Raising a lower bound a few Pauli strings at a time: one Si–C π bond and one Si–H σ bond of the singlet C=[SiH][C]N with its Si–H7 bond stretched to 2.00 Å

The singlet C₂H₅NSi (SMILES C=[SiH][C]N, with its heavy atoms numbered from the left), with its Si–H7 bond stretched from 1.46 to 2.00 Å. Bond lengths in Å: C1–Si 1.76. We keep 4 electrons in 4 localized RHF/6-31G* orbitals, and freeze the other 34. Filled in the mean field: 1 = π(C1–Si), 2 = σ(Si–H7). Empty: 3 = σ*(Si–H7), 4 = π*(C1–Si).

We keep only the states in which each of the orbital pairs (1, 4) and (2, 3) holds one up and one down electron. Each electron is then a qubit, which is 0 in the first orbital of its pair and 1 in the second. Qubits 1 and 2 are the pairs' up electrons, and 3 and 4 their down electrons. Leaving out states can only raise the energy, so a lower bound for these qubits is not one for the whole active space. In Pauli strings, with rounded coefficients in millihartree and without its constant or any very small terms, H is defined as the average of this sum and its image under the exchange of qubits 1 ↔ 3 and 2 ↔ 4:
−15 X1 − 225 Z1 + 16 X2 − 369 Z2 − 9 X1X2 − 3 X1Z2 + 106 X1X3 + 20 X1Z3 + 7 Z1Z3 − 26 X1X4 − 3 X1Z4 − 8 Z1X4 + 128 X2X4 − 9 X2Z4 + 8 Z2Z4

E₀ is the lowest eigenvalue of this H. Its energy is linear in the moments, the expectation values of Pauli strings. As H is real, we can take the state to be real, so that strings with an odd number of Y's have moment zero. We also average the state over the exchange, so that a string and its image have the same moment. Minimizing ⟨H⟩ over all values of the moments that meet a chosen set of necessary conditions is a semidefinite program, and gives a lower bound (the moment or sum-of-squares hierarchy, or bootstrap).

The conditions that we impose are:
- Box bounds: every moment is within ±1.
- The square O†O has ⟨O†O⟩ ≥ 0 for every real combination O of the operators in a chosen basis, so that their moment matrix ⟨A†B⟩ is positive semidefinite. The basis can hold 1 and any string on one or two qubits, times i if it has an odd number of Y's. Products follow from X² = Y² = Z² = 1, XY = iZ, YZ = iX and ZX = iY. A moment enters the program when it first appears in H or in a condition, so a larger basis can bring new unknowns. So we test a candidate on the known part of its matrix, leaving out the operators whose products with it are new moments.

This H is small enough to diagonalize, so we do that first. To make a trial state, we take the main kets of the exact lowest state, and optimize and round their amplitudes. This trial state, which we don't normalize, gives an upper bound. Its kets give the qubits in order, with Z = 1 on 0 and Z = −1 on 1.
ψ = 50|0000⟩ − 11|1010⟩ − 8|0101⟩ + 2|1111⟩ + |0110⟩ + |1001⟩
Its energy is U ≈ −624.643, and its correlation energy, counted from its first ket, is 46. By the gap we mean U minus the lower bound, and by a gain or loss a rise or fall of the lower bound. We also use E₀ to judge our progress and decide when to stop.

We start with these operators in the basis:
Basis: 1
The bound is then −952.

At each step we look for single operators or small groups that would rule out the current minimizer, and shortlist them, mainly by cheap estimates that use ψ. We try each candidate by solving again, and keep the one that raises the bound most per operator. Those that we show or work through are picked afterwards: the winner, and a sample that favours large gains and violations. Choices are made before rounding, and ties or very near ties are broken arbitrarily. Gains, losses and computed bounds follow from the rounded gaps, so a very small gain or loss shows as zero. Moments, matrix entries, weights and other diagnostics are each rounded from unrounded values, so they can disagree in the last digits, or show as zero when small. Numbers are computed in floating point unless they are called proved. Proved bounds are rounded outwards, and the windows between them come from the printed numbers, as do percentages. By the minimizer we mean the optimal moments, taken near their analytic centre if they aren't unique.

The dual solution is a certificate: it writes ⟨H⟩ as the bound plus nonnegative terms, such as weighted squares. A term's slack is its value in ψ, so the slacks add up to the gap and show where the bound, or ψ, falls short. In a tight certificate, an operator's square can therefore have a large weight only if the operator nearly annihilates ψ. A certificate's split into squares isn't unique, so squares that we quote in different places can come from different splits.

Step 1. The gap is 327. We try 22 candidates, and show 8.
Terms with most slack, taking at most one from each block: 128(1 + ⟨X2X4⟩) has 88; 106(1 + ⟨X1X3⟩) has 61; 26(1 − ⟨X1X4⟩) has 25.
(a) The minimizer has ⟨X2X4⟩ = −1 (−0.31 in ψ; coefficient 128 in ⟨H⟩, counting every term with this moment) and ⟨Z2⟩ = 1. For O = Z2 + 0.7 iY2X4 − 0.7,
⟨O†O⟩ = 1.98 + 1.4⟨X2X4⟩ − 1.4⟨Z2⟩ = 1.98 − 1.40 − 1.40 = −0.82, against 0.21 in ψ.
Adding Z2 and iY2X4 would constrain ⟨X2X4⟩ and ⟨Z2⟩, whose box-bound terms have slack 88 + 19 = 107. They gain 106, though neither helps alone.
(b) For O = X2X4 + 0.7 iY2X4 + 0.7,
⟨O†O⟩ = 1.98 − 1.4⟨Z2⟩ + 1.4⟨X2X4⟩ = 1.98 − 1.40 − 1.40 = −0.82, against 0.21 in ψ.
Adding X2X4 and iY2X4 would constrain ⟨X2X4⟩ and ⟨Z2⟩, whose box-bound terms have slack 88 + 19 = 107. They gain 106, though neither helps alone.
Gains from other candidates: X1, X2 and Z3 → 46; X1, X1X2 and X1X4 → 43; X2, X3 and X4 → 43; X2, X1X2 and X2X4 → 43; X3, X2X3 and X3X4 → 43; Z3 and iX1Y3 → 82.
We keep Z2 and iY2X4. To see why Z2 and the constant go together, note that Z2|0000⟩ = |0000⟩. So this ket of ψ is annihilated by Z2 − 1. Its square averages to 0.10 in ψ, against 1.0 for Z2 alone. The new certificate has Z2 in the square of Z2 + 0.33 iY2X4 − 0.94, with weight 195, and its cross terms with Z2 supply all of the coefficient 128 of ⟨X2X4⟩ in ⟨H⟩.

Step 2. The gap is 220.9. We try 24 candidates, and show 10.
Terms with most slack: 106(1 + ⟨X1X3⟩) has 61; 26(1 − ⟨X1X4⟩) has 25; 225(1 − ⟨Z1⟩) has 21.
(a) The minimizer has ⟨X1X3⟩ = −1 (−0.42 in ψ; coefficient 106 in ⟨H⟩) and ⟨Z1⟩ = 1. For O = Z1 + 0.7 iY1X3 − 0.7,
⟨O†O⟩ = 1.98 + 1.4⟨X1X3⟩ − 1.4⟨Z1⟩ = 1.98 − 1.40 − 1.40 = −0.82, against 0.12 in ψ.
Adding Z1 and iY1X3 would bring in the new moments ⟨Z1Z2⟩ and ⟨Y1Y2X3X4⟩, and constrain ⟨X1X3⟩ and ⟨Z1⟩, whose box-bound terms have slack 61 + 21 = 82. They gain 82.3, though neither helps alone.
(b) The minimizer has ⟨X2⟩ = −1 (0.00 in ψ; coefficient 16 in ⟨H⟩), ⟨X2Z4⟩ = 1 (0.00 in ψ; coefficient −9 in ⟨H⟩) and ⟨Z2⟩ = 0.94. For O = Z2 − X4 − 1,
⟨O†O⟩ = 3 − 2⟨X2Z4⟩ − 2⟨Z2⟩ + 2⟨X2⟩ = 3.00 − 2.00 − 1.88 − 2.00 = −2.88, against 1.1 in ψ.
Adding X4 would constrain ⟨X2⟩ and ⟨X2Z4⟩, whose box-bound terms have slack 16 + 9 = 25. It gains 17.5.
Gains from other candidates: iY2 → 15.8; iY2, iX1Y2 and iY2X3 → 64.7; Z3 and iX1Y3 → 82.3; iX1Y2 → 11.8; X2Z3 → 5.3; iY2X3 → 33.7; iY2Z4 → 8.9; Z2X4 → 22.9.
We keep Z1 and iY1X3. Note that Z1|0000⟩ = |0000⟩. So this ket of ψ is annihilated by Z1 − 1. Its square averages to 0.19 in ψ, against 1.0 for Z1 alone. The new certificate has Z1 in the square of Z1 + 0.43 iY1X3 − 0.9, with weight 124, and its cross terms with Z1 supply all of the coefficient 106 of ⟨X1X3⟩ in ⟨H⟩.

In tables, O combines the new operators, and perhaps some already in the basis, so that its square has a negative average at the minimizer.

Step 3. The gap is 138.6. We try 39 candidates, and show 8.
The off-diagonal moments that lower the minimizer's energy most, relative to ψ, are ⟨X1X4⟩ = 1 (0.04 in ψ; coefficient −26 in ⟨H⟩), ⟨X1Z3⟩ = −1 (0.00 in ψ; coefficient 20 in ⟨H⟩), ⟨X2⟩ = −1 (0.00 in ψ; coefficient 16 in ⟨H⟩) and ⟨X1⟩ = 1 (0.00 in ψ; coefficient −15 in ⟨H⟩).
The minimizer has ⟨X1X2⟩ = 1 (−0.01 in ψ; coefficient −9 in ⟨H⟩), ⟨X1⟩ = 1 (0.00 in ψ; coefficient −15 in ⟨H⟩), ⟨X2⟩ = −1 (0.00 in ψ; coefficient 16 in ⟨H⟩), ⟨Z1⟩ = 0.90, ⟨X1Z3⟩ = −1 and ⟨Z1X4⟩ = 1. For O = Z1 + X3 − X4 − 1,
⟨O†O⟩ = 4 + 2⟨X1Z3⟩ − 2⟨Z1X4⟩ − 2⟨Z1⟩ − 2⟨X1X2⟩ − 2⟨X1⟩ + 2⟨X2⟩ = 4.00 (diagonal) − 11.80 (cross terms) = −7.80, against 2.2 in ψ.
Adding X3 and X4 would constrain ⟨X1Z3⟩, ⟨X2⟩, ⟨X1⟩, ⟨X1X2⟩ and 3 more, whose box-bound terms have slack 20 + 16 + 15 + 9 + 20 = 80. They gain 70.3, and separately they gain 37.1 and 32.6.
Other candidates:
add | O | ⟨O†O⟩ | in ψ | gain
X2 | X2 + 0.7 iY2X4 + 0.7 | −0.82 | 2.0 | 11.0
X3 | Z1 + X3 − 1 | −2.8 | 1.2 | 37.1
X4 | Z2 − X4 − 1 | −2.9 | 1.1 | 32.6
X1Z2 | X1Z2 + 0.9 Z1 − 1.3 | −1.2 | 1.4 | 8.7
Z1X3 | Z1 − Z1X3 − 1 | −2.8 | 1.2 | 25.8
Z1Z3 | Z1 − Z1Z3 − 1 | −2.6 | 1.4 | 14.0
Z2X4 | Z2 + Z2X4 − 1 | −2.9 | 1.1 | 22.9
We keep X3. The new certificate has X3 in the square of Z1 + 0.42 iY1X3 + 0.08 X3 − 0.75 + …, with weight 124, and its cross terms with X3 supply all of the coefficient −15 of ⟨X1⟩ in ⟨H⟩.

Step 4. The gap is 101.5. We try 44 candidates, and show 8.
Terms with most slack: 26(1 − ⟨X1X4⟩) has 25; 16(1 + ⟨X2⟩) has 16; 8.0(1 + ⟨Z2Z4⟩) has 16.
Off the diagonal, the energy is lowered most by ⟨X1X4⟩ = 1 (0.04 in ψ; coefficient −26 in ⟨H⟩), ⟨X2⟩ = −1 (0.00 in ψ; coefficient 16 in ⟨H⟩), ⟨X1X2⟩ = 1 (−0.01 in ψ; coefficient −9 in ⟨H⟩) and ⟨X2Z4⟩ = 1 (0.00 in ψ; coefficient −9 in ⟨H⟩).
The minimizer has ⟨X1X2⟩ = 1 (−0.01 in ψ; coefficient −9 in ⟨H⟩), ⟨X2⟩ = −1 (0.00 in ψ; coefficient 16 in ⟨H⟩) and ⟨X1⟩ = −0.15. For O = X3X4 + 0.7 X3 − 0.7,
⟨O†O⟩ = 1.98 + 1.4⟨X2⟩ − 1.4⟨X1X2⟩ − 0.98⟨X1⟩ = 1.98 − 1.40 − 1.40 + 0.15 = −0.67, against 2.0 in ψ.
Adding X3X4 would bring in the new moments ⟨X1X2Z3⟩ and ⟨X1X2Z4⟩, and constrain ⟨X2⟩ and ⟨X1X2⟩, whose box-bound terms have slack 16 + 9 = 25. It gains 0.5.
Other candidates:
add | O | ⟨O†O⟩ | in ψ | gain
iY2, Z2Z4 | iY2 + Z2 − Z2Z4 | −2.9 | 1.1 | 40.8
Z3 | Z1 + Z3 − 1 | −2.6 | 1.4 | 11.2
X4 | Z2 − X4 − 1 | −2.9 | 1.1 | 33.2
Z4 | Z2 + Z4 − 1 | −2.8 | 1.2 | 15.3
iY1X4 | iY1X4 − 0.8 Z1 − 0.8 iY1X3 | −1.5 | 1.7 | 31.8
iY2X3 | iY2X3 − 0.8 Z2 − 0.8 iY2X4 | −1.3 | 1.8 | 33.8
Z2X4 | Z2 + Z2X4 − 1 | −2.9 | 1.1 | 23.0
We keep iY2X3.

Step 5. The gap is 67.7. We try 47 candidates, and show 8.
(a) The minimizer has ⟨X2⟩ = −1 (0.00 in ψ; coefficient 16 in ⟨H⟩), ⟨X2Z4⟩ = 1 (0.00 in ψ; coefficient −9 in ⟨H⟩) and ⟨Z2⟩ = 0.96. For O = Z2 − X4 − 1,
⟨O†O⟩ = 3 − 2⟨X2Z4⟩ − 2⟨Z2⟩ + 2⟨X2⟩ = 3.00 − 2.00 − 1.92 − 2.00 = −2.92, against 1.1 in ψ.
Adding X4 would constrain ⟨X2⟩, ⟨X2Z4⟩, ⟨Z1X4⟩ and ⟨X1X2⟩, whose box-bound terms have slack 16 + 9 + 8 + 0 = 33. It gains 32.8.
(b) The minimizer has ⟨X1Z2⟩ = 1 (0.00 in ψ; coefficient −3 in ⟨H⟩) and ⟨X1X4⟩ = −0.27. For O = iY2Z4 − 0.8 Z2 − 0.8 iY2X3,
⟨O†O⟩ = 2.28 − 1.6⟨X2Z4⟩ − 1.6⟨X1Z2⟩ + 1.28⟨X1X4⟩ = 2.28 − 1.60 − 1.60 − 0.35 = −1.27, against 2.3 in ψ.
Adding iY2Z4 would bring in the new moment ⟨Y1Y2X3Z4⟩, and constrain ⟨X2Z4⟩ and ⟨X1Z2⟩, whose box-bound terms have slack 9 + 3 = 12. It gains 8.6.
Gains from other candidates: iY2, iY2Z4 and Z2Z4 → 42.2; iY2 and Z2Z4 → 40.3; iX1Y2 → 0.4; Z1X2 → 7.5; Z2X4 → 22.3; iZ2Y4 → 8.0.
We keep X4. The new certificate has X4 in the square of Z2 + 0.89 Z1 − 0.08 X4 − 1.78 + …, with weight 58, and its cross terms with X4 supply all of the coefficient −9 of ⟨X2Z4⟩ in ⟨H⟩.

Step 6. The gap is 34.9. We try 51 candidates, and show 10.
Terms with most slack: 8.0(1 + ⟨Z2Z4⟩) has 16; 7.0(1 + ⟨Z1Z3⟩) has 14.
Off the diagonal, the energy is lowered most by ⟨X2⟩ = −0.76 (0.00 in ψ; coefficient 16 in ⟨H⟩), ⟨X1Z3⟩ = −0.36 (0.00 in ψ; coefficient 20 in ⟨H⟩) and ⟨X2X4⟩ = −0.36 (−0.31 in ψ; coefficient 128 in ⟨H⟩).
add | O | ⟨O†O⟩ | in ψ | gain
iY4, Z2X4, iZ2Y4 | X4 + iY4 − Z2X4 − iZ2Y4 | −7.5 | 0.40 | 15.3
Z4 | Z2 + Z4 − 1 | −2.7 | 1.2 | 15.5
Z4, Z2Z4 | Z2 + Z4 − Z2Z4 − 1 | −7.5 | 0.40 | 17.2
Z1Z3 | Z1 − Z1Z3 − 1 | −2.6 | 1.4 | 14.1
iX2Y3 | X4 + 0.9 X3 − 0.5 iX2Y3 + 1 | −0.26 | 3.0 | 0.2
X2Z4 | Z2 − 0.8 X2Z4 − 1.3 | −0.56 | 0.86 | 0.3
iY2Z4 | iY2Z4 − 0.9 iY2X3 + 0.7 Z2 | −0.73 | 2.3 | 0.3
Z2X4, iZ2Y4 | X4 − Z2X4 − iZ2Y4 | −2.7 | 1.2 | 14.0
Z2Z4 | Z2 − Z2Z4 − 1 | −2.7 | 1.2 | 16.2
X3X4 | X3 + X4 + X3X4 + 1 | −1.8 | 3.9 | 0.1
We keep Z2Z4. Note that Z2Z4|0000⟩ = Z2|0000⟩. So this ket of ψ is annihilated by Z2Z4 − Z2. Its square averages to 0.10 in ψ, against 1.0 for Z2Z4 alone. The new certificate has Z2Z4 in the square of Z2 − 0.54 Z2Z4 + 0.34 iY2X4 − 0.4 + …, with weight 18.

Step 7. The gap is 18.71. We try 49 candidates, and show 7.
(a) The minimizer has ⟨Z1Z3⟩ = −1 (1.00 in ψ) and ⟨Z1⟩ = 0.90. For O = Z1 − Z1Z3 − 1,
⟨O†O⟩ = 3 − 4⟨Z1⟩ + 2⟨Z1Z3⟩ = 3.00 − 3.60 − 2.00 = −2.60, against 1.4 in ψ.
Adding Z1Z3 would bring in 4 new moments, and constrain ⟨Z1Z3⟩, whose box-bound term has slack 14.0. It gains 13.93.
(b) For O = Z1 + Z3 − Z1Z3 − 1,
⟨O†O⟩ = 4 + 4⟨Z1Z3⟩ − 8⟨Z1⟩ = 4.00 − 4.00 − 7.20 = −7.20, against 0.74 in ψ.
Adding Z3 and Z1Z3 would bring in 8 new moments, and constrain ⟨Z1Z3⟩, whose box-bound term has slack 14.0. They gain 13.93, and separately they gain 11.14 and 13.93.
Gains from other candidates: Z3 → 11.14; Z4 → 1.06; X1Z2 → 1.97; X1X3 and iX1Y3 → 13.87; iZ1Y3 → 0.37.
We keep Z1Z3.

Step 8. The gap is 4.78. We try 46 candidates, and show 13.
(a) The minimizer has ⟨Z1X2Z3⟩ = 0.1109 (0.00 in ψ; coefficient 0 in ⟨H⟩), ⟨Z1⟩ = 0.8960 and ⟨Z1X4⟩ = 0.0028. For O = Z1 + X4 − Z1Z3 − Z3X4,
⟨O†O⟩ = 4 + 4⟨Z1X4⟩ − 4⟨Z1⟩ − 4⟨Z1X2Z3⟩ = 4.0000 + 0.0112 − 3.5840 − 0.4436 = −0.0164, against 0.37 in ψ.
Adding Z3X4 would bring in 4 new moments. It gains 0.00.
(b) The minimizer has ⟨X1Z2⟩ = 1 (0.00 in ψ; coefficient −3 in ⟨H⟩). For O = Z1 − 0.7 iY1Z2 − 0.7,
⟨O†O⟩ = 1.98 − 1.4⟨X1Z2⟩ − 1.4⟨Z1⟩ = 1.98 − 1.40 − 1.25 = −0.67, against 0.71 in ψ.
Adding iY1Z2 would bring in the new moment ⟨X1Z2Z3⟩, and constrain ⟨X1Z2⟩, whose box-bound term has slack 3.00. It gains 3.06.
Gains from other candidates: X1 → 3.05; Z4 → 2.21; X1Z2 and X1Z4 → 2.41; Z1X3 → 0.43; iY1Z4 → 2.53; Z2X3 → 2.10; Y2Y4 → 0.02; iZ2Y4 → 0.10; X3Z4 → 2.33; iY3Z4 → 0.60; iZ3Y4 → 0.20.
We keep iY1Z2. The new certificate has iY1Z2 in the square of Z1 + 0.43 iY1X3 − 0.014 iY1Z2 − 0.9 + …, with weight 107, and its cross terms with iY1Z2 supply all of the coefficient −3 of ⟨X1Z2⟩ in ⟨H⟩.

If a square averages to −v at the minimizer, forcing it up to zero should raise the bound by about kv²/2, where k is its stiffness. A new operator often gains more than that, since it allows other squares too. One extra solve gives the stiffness of every square: 1/k = gᵀ(∇²Φ)⁻¹g, where g is the gradient of that average with respect to the independent moments, and Φ = −μ Σ log det is the interior-point solver's barrier, summed over the blocks and scalar inequalities, at the central path's point with μ = gap/200. These estimates can be a poor guide, so we leave them out at steps where box bounds account for much of the gap, and out of a step's table, or its set of worked examples, if that has an estimate far above the gap.

Step 9. The gap is 1.724. We try 46 candidates, and show 11.
(a) The minimizer has ⟨X1Z3⟩ = −0.090 (0.00 in ψ; coefficient 20 in ⟨H⟩), ⟨X1⟩ = −0.001, ⟨Z1⟩ = 0.90 and ⟨Z1Z3⟩ = 0.997. For O = Z1Z3 + 0.4 X3 + 0.4 iY3 − 1,
⟨O†O⟩ = 2.32 + 0.8⟨X1Z3⟩ − 2⟨Z1Z3⟩ − 0.32⟨Z1⟩ − 0.8⟨X1⟩ = 2.320 − 0.072 − 1.994 − 0.288 + 0.001 = −0.033, against 0.033 in ψ.
Adding iY3 would bring in the new moments ⟨Y1Z2Y3⟩ and ⟨Y1X2Y4⟩, and give the enlarged matrix the lowest eigenvalue −0.031, whose eigenvector's square has stiffness 74, which suggests a gain of 0.036. It gains 0.506.
(b) The minimizer has ⟨X1X4⟩ = 0.162 (0.04 in ψ; coefficient −26 in ⟨H⟩). For O = X1 + iY1Z3 − 0.2 X4,
⟨O†O⟩ = 2.04 − 2⟨Z1Z3⟩ − 0.4⟨X1X4⟩ = 2.0400 − 1.9940 − 0.0648 = −0.0188, against 0.028 in ψ.
Adding X1 and iY1Z3 would bring in the new moments ⟨Y1Y3⟩, ⟨Z1Z4⟩ and ⟨Y1Y2Z3X4⟩, and give eigenvalue −0.040 and stiffness 100, so we expect 0.080. They gain 0.583, and separately they gain 0.006 and 0.004.
Gains from other candidates: Z4 → 0.023; iX1Y2 and iY1X2 → 0.205; Z1X3 → 0.317; X2X3 → 0.053; Z2Z3 → 0.012; iY2Z4 → 0.017; X3X4 → 0.015; X3Z4 → 0.041; iY3Z4 → 0.471.
We keep iY3. The new certificate has iY3 in the square of Z1 + 0.43 iY1X3 + 0.1 iY3 − 0.83 + …, with weight 82.

Step 10. The gap is 1.218. We try 50 candidates, and show 10.
add | lowest eigenvector of the enlarged matrix | eigenvalue −v | eigenvector's square in ψ | k | kv²/2 | gain
X1 | 0.5 X3 + 0.5 iY3 + 0.5 X1 + 0.5 iY1Z2 + … | −0.30 | 0.091 | 19 | 0.86 | 0.227
iX1Y3 | 0.5 iX1Y3 − 0.5 iY1X3 − 0.5 iY3 − 0.5 X3 + … | −0.016 | 0.18 | 140 | 0.018 | 0.035
X1Z3 | 0.6 iY3 + 0.5 X1Z3 + 0.5 iY1Z2 + 0.4 X3 + … | −0.38 | 0.085 | 11 | 0.79 | 0.205
Y1Y3 | 0.6 Z2 + 0.5 Y1Y3 − 0.4 Z1Z3 − 0.4 iY1X3 + … | −0.43 | 0.063 | 10 | 0.92 | 0.190
iY1Z3, X1Z4, X3Z4 | 0.5 X3Z4 + 0.5 X1Z4 + 0.5 iY1Z3 + 0.3 iY3 + … | −0.37 | 0.10 | 11 | 0.75 | 0.224
Z2Z3 | 0.6 Z1 − 0.6 Z2Z3 + 0.4 iY1X3 + 0.1 Z2 + … | −0.23 | 0.18 | 14 | 0.37 | 0.203
X3X4 | 0.4 Z1Z3 + 0.4 Z2Z4 − 0.1 X3X4 − 0.8 + … | −0.019 | 0.024 | 23 | 0.004 | 0.013
X3Z4 | 0.5 X3Z4 − 0.4 Z1 + 0.4 Z1Z3 − 0.5 + … | −0.062 | 0.040 | 56 | 0.11 | 0.089
iY3Z4 | 0.7 Z1Z3 − 0.4 iY3Z4 + 0.4 iY3 − 0.2 + … | −0.042 | 0.021 | 72 | 0.064 | 0.063
Z3Z4 | 0.6 Z1 − 0.6 Z3Z4 + 0.4 iY1X3 + 0.1 iY3 + … | −0.24 | 0.20 | 14 | 0.40 | 0.196
We keep X1.

Steps 11 to 13, showing only what we keep:
step | gap | add | O | ⟨O†O⟩ | in ψ | gain
11 | 0.991 | iY1 | X1 + 0.9 iY1 + 0.8 Z1Z3 + 0.4 X3 − 0.14 X4 − 0.8 | −0.012 | 0.014 | 0.280
12 | 0.711 | iZ3Y4 | iY3 + 0.9 X3 − 0.44 iY1 − 0.1 iZ3Y4 | −0.0071 | 0.011 | 0.149
13 | 0.562 | X1X4 | Z2 − 0.94 Z2Z4 + 0.3 iY2X4 − 0.1 X1X4 | −0.0064 | 0.0047 | 0.110

With 15 operators added, the bound is −625.095 and the gap is 0.452. We stop here to keep the program small.

Putting every allowed operator into the basis would leave a gap of 0.271.

A cheaper search takes the candidate with the highest score per operator at each step, without trying the others. Let −v be the lowest eigenvalue that the candidate's block would have at the minimizer, and s the average in ψ of that eigenvector's square. From the same start, each score picks up to 13 operators, and stops sooner if it finds no candidate that fits. These are its picks, and the gap after each:
By the violation v: X1, X2 and X3 → 284.8; Z4 → 264.9; Z2 → 247.9; Z3 → 220.0; Z1 → 206.0; iY2X4 → 101.4; iY1X2 → 88.1; iY1X3 → 26.26; iX1Y2 → 15.67; iX1Y3 → 7.82; X2Z4 → 6.11.
By the relative violation v/(v + s): Z1 and iY1X3 → 245.1; Z1X3 → 219.2; X4 → 204.2; Z2 → 186.5; Z2X3 → 176.5; X1X3 → 172.1; iY2X4 → 66.0; Z2Z4 → 49.9; Z3 → 35.9; X3X4 → 3.07; X3Z4 → 2.741; iZ2Y4 → 1.997.
By their product v²/(v + s): X1, X2 and Z3 → 281.4; Z4 → 257.4; X3 → 236.0; Z2 and Z2Z4 → 219.9; Z1 → 205.9; iX1Y3 → 133.2; iY1X3 → 130.2; iX2Y4 → 23.75; iY2X3 → 10.98; iX2Y3 → 1.914.
The search above left 0.711 after 13 operators.

For a proof in whole numbers, we take the conditions that we chose, and leave out operators or split blocks wherever that loses little. We then search for whole numbers near their sum-of-squares certificate for 40⟨H⟩, by lattice reduction and simulated annealing, having found nothing good enough for 10⟨H⟩ or 20⟨H⟩. Each Gram matrix W below is given by its lower triangle. It is positive semidefinite, since in Gaussian elimination every pivot is positive, and so Σ W_AB ⟨A†B⟩ ≥ 0.

Z2: 7808
1: −6457 6812
Z1: 10 −1222 2372
X1: −60 −1247 1166 2336
iY1: −37 −1214 962 2084 1904
iY2X4: 2560 −2125 9 −6 0 840
X3: −60 −400 814 1113 892 −13 763
Z2Z4: −922 197 1 157 241 −301 −157 640
Z1Z3: 0 153 −887 161 196 2 −82 34 612
iY1X3: −7 −502 1007 472 388 0 335 0 −383 428
iY3: −3 132 297 122 0 0 307 −248 −138 125 274
X4: −180 270 −105 −152 −136 −60 −72 −10 0 −43 −8 19
iY2X3: −329 281 41 7 0 −108 19 16 −23 18 15 8 16
iZ3Y4: −155 173 −41 −28 −23 −51 −18 0 9 −17 −7 10 7 8
X1X4: −16 −39 1 50 55 −5 0 35 19 0 −23 −3 −1 0 4
Pivots: 7808, 1472, 1371, 1187, 19, 0.57, 1.1, 61, 0.31, 0.14, 0.14, 1.6, 0.15, 0.12, 0.10

Subtract the averages of all these from 40⟨H⟩. For example, these coefficients of 40⟨H⟩ split as follows:
⟨X1⟩: −600 = −600 (Gram matrices)
⟨X2⟩: 640 = 640 (Gram matrices)
⟨X1X2⟩: −360 = −360 (Gram matrices)
⟨X1Z2⟩: −120 = −120 (Gram matrices)
⟨X1X3⟩: 4240 = 4240 (Gram matrices)
⟨X1Z3⟩: 800 = 800 (Gram matrices)
⟨X1X4⟩: −1040 = −1040 (Gram matrices)
⟨X2X4⟩: 5120 = 5120 (Gram matrices)
The remainder is −24836 − 2⟨Z2⟩ − 26⟨Z1Z3⟩ − 74⟨Z2Z4⟩ − 2⟨Z1Z2Z4⟩ − 68⟨Z1Z2Z3Z4⟩, which by the box bounds is at least −25008.
So E₀ ≥ −25008/40. The computed bound was −625.095, so this shorter proof gives up 0.105.

With the trial state, we have proved −625.200 ≤ E₀ ≤ −624.642, a window of 0.558, or 1.2% of ψ's correlation energy. Our earlier diagonalization gave E₀ ≈ −624.913, so the lower bound is off by 0.287 and the upper by 0.271.